Second-order perturbation theory made rigorous: a lower bound on the ¹P° energy of Ba⁵⁰⁺

In Ba⁵⁰⁺, N = 6 electrons move around a fixed nucleus of charge Z = 56. In atomic units their nonrelativistic Hamiltonian is H = Σ h_i + Σ 1/r_ij, with h = −½∇² − Z/r and the second sum over the 15 pairs. We bound E, the lowest energy with total spin S = 0, orbital angular momentum L = 1 and odd parity, in the continuum and not just in a basis set. H conserves those and the z components of S and L, so we fix them all. States and levels of H always mean those of this sector. Working is shown rounded, but the final bounds have been verified in interval arithmetic from the exact integrals. Bounds on E are rounded outwards, and the windows between them come from the printed numbers. Some other working uses unrounded values, so its last digits may not match, and a number printed as zero may only be small.

Shells and pairs
The levels of h are −Z²/2n², which is −1568 for the K shell (1s) and −392 for the L shell (2s and 2p). Call everything orthogonal to them external, or X. There h ≥ −Z²/18 = −174.2. The lowest occupation of the shells is K²L⁴, with a one-electron energy of −(3/2)Z² = −4704. Its only ¹P° term comes from the configuration 1s² 2s 2p³. Call it Φ. Here are the hydrogenic pair states ψ, with the mean number of pairs that Φ has in each. The last column is the squared norm of the part of ψ/r₁₂ in which both electrons are external.
pair | number | ⟨r₁₂⟩ | ⟨1/r₁₂⟩ | both external
1s² ¹S | 1 | 0.03906 | 35.00 | 601
1s2s ¹S | 1/2 | 0.1102 | 12.98 | 114
1s2s ³S | 3/2 | 0.1118 | 10.52 | 3.10
1s2p ¹P° | 3/2 | 0.09122 | 14.55 | 59.2
1s2p ³P° | 9/2 | 0.09610 | 12.64 | 13.7
2s² ¹S | 0 | 0.1512 | 8.422 | –
2s2p ¹P° | 3/2 | 0.1201 | 10.72 | 40.2
2s2p ³P° | 3/2 | 0.1590 | 7.438 | 4.99
2p² ¹S | 2/3 | 0.1220 | 12.14 | 103
2p² ³P | 3/2 | 0.1289 | 9.188 | 11.3
2p² ¹D | 5/6 | 0.1261 | 10.37 | 40.3
The pairs 2s² ¹S and 2p² ¹S have the same symmetry. The element between them is 0.03371 for r₁₂.

The upper bound
Summed over the pairs, the repulsion is 35.00 + (1/2)·12.98 + (3/2)·10.52 + (3/2)·14.55 + (9/2)·12.64 + (3/2)·10.72 + (3/2)·7.438 + (2/3)·12.14 + (3/2)·9.188 + (5/6)·10.37 = 193.7, so the hydrogenic state has the energy −4510.3. With Z − q in place of Z in its orbitals, it has −(3/2)(Z² − q²) + 3.460(Z − q). That is least at q = 1.15, and gives E ≤ −4512.2. Hydrogenic orbitals with the separate charges 55.6 for 1s, 54.3 for 2s and 53.4 for 2p, made orthogonal in order of n, give E ≤ −4513.6.

Floors under the other states
Bazley's inequality says that 1/r₁₂ ≥ Π(Π r₁₂ Π)⁻¹Π for any projector Π on pair states. For each pair we may choose Π according to where the other electrons are, since that commutes with everything that acts on the pair. Take Π to project on the KK, KL or LL pair states, whichever makes the number of K electrons 2. The resulting Hamiltonian conserves the occupation of the shells. With two K electrons, each pair within the K and L shells keeps a repulsion of 1/⟨r₁₂⟩. The exception is 2s² ¹S with 2p² ¹S, whose 2 × 2 matrix has to be inverted. That gives them 7.050 and 8.735, with −1.948 between them. All other pairs keep nothing.

In K²L³X, the K and L electrons must have spin 1/2. Of such terms, 1s² 2s² 2p with 1s² 2p³ ²P° keeps the least repulsion, 25.60 + 9.075 + 3·8.943 + (1/2)·10.96 + (3/2)·10.41 + 7.050 + (1/2)·8.325 + (3/2)·6.288 = 103.2 in 1s² 2s² 2p, likewise 112.9 in 1s² 2p³, and −1.6 between them. The lower eigenvalue of that matrix is 103.0. In the same way, each other occupation that occurs in the sector has a floor under its energy.
occupation | one-electron energy ≥ | lowest term | repulsion kept | floor
K²L³X | −4486.2 | 1s² 2s² 2p with 1s² 2p³ ²P° | 103.0 | −4383.2
K²L²X² | −4268.4 | 1s² 2s² with 1s² 2p² ¹S | 68.1 | −4200.3
KL⁵ | −3528.0 | – | 0 | −3528.0
KL⁴X | −3310.2 | – | 0 | −3310.2
KL³X² | −3092.4 | – | 0 | −3092.4
L⁶ | −2352.0 | – | 0 | −2352.0
L⁵X | −2134.2 | – | 0 | −2134.2
L⁴X² | −1916.4 | – | 0 | −1916.4
Of the remaining occupations that symmetry doesn't rule out, K²LX³ has the lowest floor, −4007.1.
Φ itself keeps a repulsion of 152.8, for an energy of −4551.2. So far, then, E ≥ −4551.2.

Treating Φ exactly
We needn't give up any repulsion in Φ. Let μ = ⟨Φ|H|Φ⟩ = −4510.3, and let R = (H − μ)Φ be the residual. Divide the states orthogonal to Φ into parts, such that H is at least the operator that equals μ + g_c on part c, and let w_c be the squared norm of R in that part. For a state aΦ + Σ χ_c, completing the square in each χ_c gives
⟨H − μ + x⟩ ≥ x|a|² + Σ [2 Re(a⟨χ_c|R⟩) + (x + g_c)|χ_c|²] ≥ [x − Σ w_c/(x + g_c)]|a|².
So E ≥ μ − x whenever every x + g_c is positive and x ≥ Σ w_c/(x + g_c). This is the Feshbach–Schur, or Löwdin, bound. Each gap g_c is a floor less μ.

Since Φ is an eigenstate of Σ h_i, R is just the part of (Σ 1/r_ij)Φ that is orthogonal to Φ. Its weight in K²L²X² is (3/2)·40.2 + (3/2)·4.99 + (2/3)·103 + (3/2)·11.3 + (5/6)·40.3 = 187. Its weight in K²L³X can be estimated from the spherical mean Y(r) of the potential that an outer electron feels from the others. The external part of Y times its orbital has a squared norm of ⟨Y²⟩ less the part within K and L, which is 3081 − 2706 = 375 for 2s and 3558 − 3205 = 353 for 2p. That adds up to 1435 over the outer electrons, and with exchange and the other moves it is 1204. Its whole squared norm is the variance σ² = 2590, and the lowest gap is g = 127.0. Temple's inequality would give x = σ²/g = 20.4. Our inequality with a single part needs x(x + 127.0) = 2590, or x = 17.9. But not all of R lies at the lowest floor. With one part for each occupation, x = 10.1:
part | weight w | gap g | w/(x + g)
K²L³X | 1204 | 127.0 | 8.8
K²L²X² | 187 | 309.9 | 0.6
KL⁵ | 83.6 | 982.3 | 0.1
KL⁴X | 281 | 1200 | 0.2
KL³X² | 212 | 1418 | 0.1
L⁶ | 1.83 | 2158 | 0.0
L⁵X | 19.6 | 2376 | 0.0
L⁴X² | 601 | 2594 | 0.2

Step 1
We can divide a part further by the hydrogenic shell n of its external electrons, counting the continuum as n = ∞. Beyond shell n, each has h ≥ −Z²/2(n + 1)². At each step we try separating the next shell wherever we can, as far as n = 4 for one external electron and n = 3 for two.

Fixing the angular momentum l of a lone external electron fixes the parity of the others and limits their L, which can rule out their lowest term. In each part of K²L³X that isn't yet divided by l, we try separating the l with the most weight among those that would raise the floor.

The Hamiltonian H′ behind the floors discards D = H − H′ ≥ 0, whose mean in Φ is Δ = 193.7 − 152.8 = 40.9. With P = |Φ⟩⟨Φ|, our bound amounts to dropping (1 − P)D(1 − P). If we drop (1 − τP)D(1 − τP) instead, R is multiplied by τ, and Φ loses (1 − τ)²Δ. Writing s = Σ w_c/(x + g_c), the condition becomes x ≥ (1 − τ)²Δ + τ²s, which at the best τ is x ≥ sΔ/(s + Δ).

Of the seven divisions that we try, we list the best two.
try | x falls by
separate n = 3 in K²L³X | 2.0
separate l = 1 in K²L³X | 0.2
use the discarded repulsion | 1.9
So we separate n = 3 in K²L³X. Then x = 8.1, with:
part | weight w | gap g | w/(x + g)
K²L³X with n = 3 for X | 416 | 127.0 | 3.1
K²L³X with n ≥ 4 for X | 789 | 203.2 | 3.7

Step 2
The floors don't need any repulsion in Φ. So where Π would put a pair's electron back in the L shell to make K²L⁴, we can instead project on pairs with that electron in shell n = 3. The largest eigenvalue of r₁₂ is under 13.62/Z with a K partner and 16.81/Z with an L partner, so that shell's floor in K²L³X rises by 56(2/13.62 + 3/16.81) = 18.2. But Φ then keeps only its KK repulsion, so Δ grows to 168.1.

Of the eight divisions that we try, we list the best one.
try | x falls by
separate n = 4 in K²L³X | 0.4
let the n = 3 electron of K²L³X feel the repulsion | 0.4
use the discarded repulsion | 1.3
So we use the discarded repulsion. Then x = 6.8, with s = 8.2.

Step 3
Of the eight divisions that we try, we list the best three.
try | x falls by
separate l = 1 in K²L³X with n = 3 for X | 0.0
separate n = 4 in K²L³X | 0.3
separate n = 3 in K²L²X² | 0.1
let the n = 3 electron of K²L³X feel the repulsion | −0.6
So we separate n = 4 in K²L³X. Then x = 6.5, with:
part | weight w | gap g | w/(x + g)
K²L³X with n = 4 for X | 117 | 203.2 | 0.6
K²L³X with n ≥ 5 for X | 672 | 238.5 | 2.7

Step 4
Of the eight divisions that we try, we list the best three.
try | x falls by
separate l = 1 in K²L³X with n = 3 for X | 0.1
separate l = 1 in K²L³X with n ≥ 5 for X | 0.0
separate n = 3 in K²L²X² | 0.1
let the n = 3 electron of K²L³X feel the repulsion | −0.5
We keep a try only if it lowers x by at least 0.2, before rounding. Here none does, so we stop.

The proof
Take x = 6.5. The lowest gap of any state is 127.0, so every x + g_c is positive, and Σ w_c/(x + g_c) = 415.78/133.52 + 116.58/209.75 + 672.02/245.03 + 186.95/316.42 + 83.645/988.76 + 280.52/1206.5 + 212.34/1424.3 + 1.8277/2164.8 + 19.601/2382.5 + 600.81/2600.3 = 7.71. With Δ = 40.93, that makes sΔ/(s + Δ) = 6.49 ≤ x. So E ≥ μ − 6.5, with μ ≥ −4510.3.

Result
−4516.8 ≤ E ≤ −4513.6. The window of 3.2 is 1.7% of the hydrogenic state's repulsion, where Bazley's inequality alone left 37.6. For comparison, we try the hydrogenic states of eight other terms, each at its best q. Four come out below our window, and the highest of those is 1s² 2s 2p³ ⁵S°. It has a repulsion of 3.319Z, so with q = 1.11 its energy is at most −4519.9. That proves that the lowest ¹P° state lies at least 3.1 above the lowest ⁵S° state.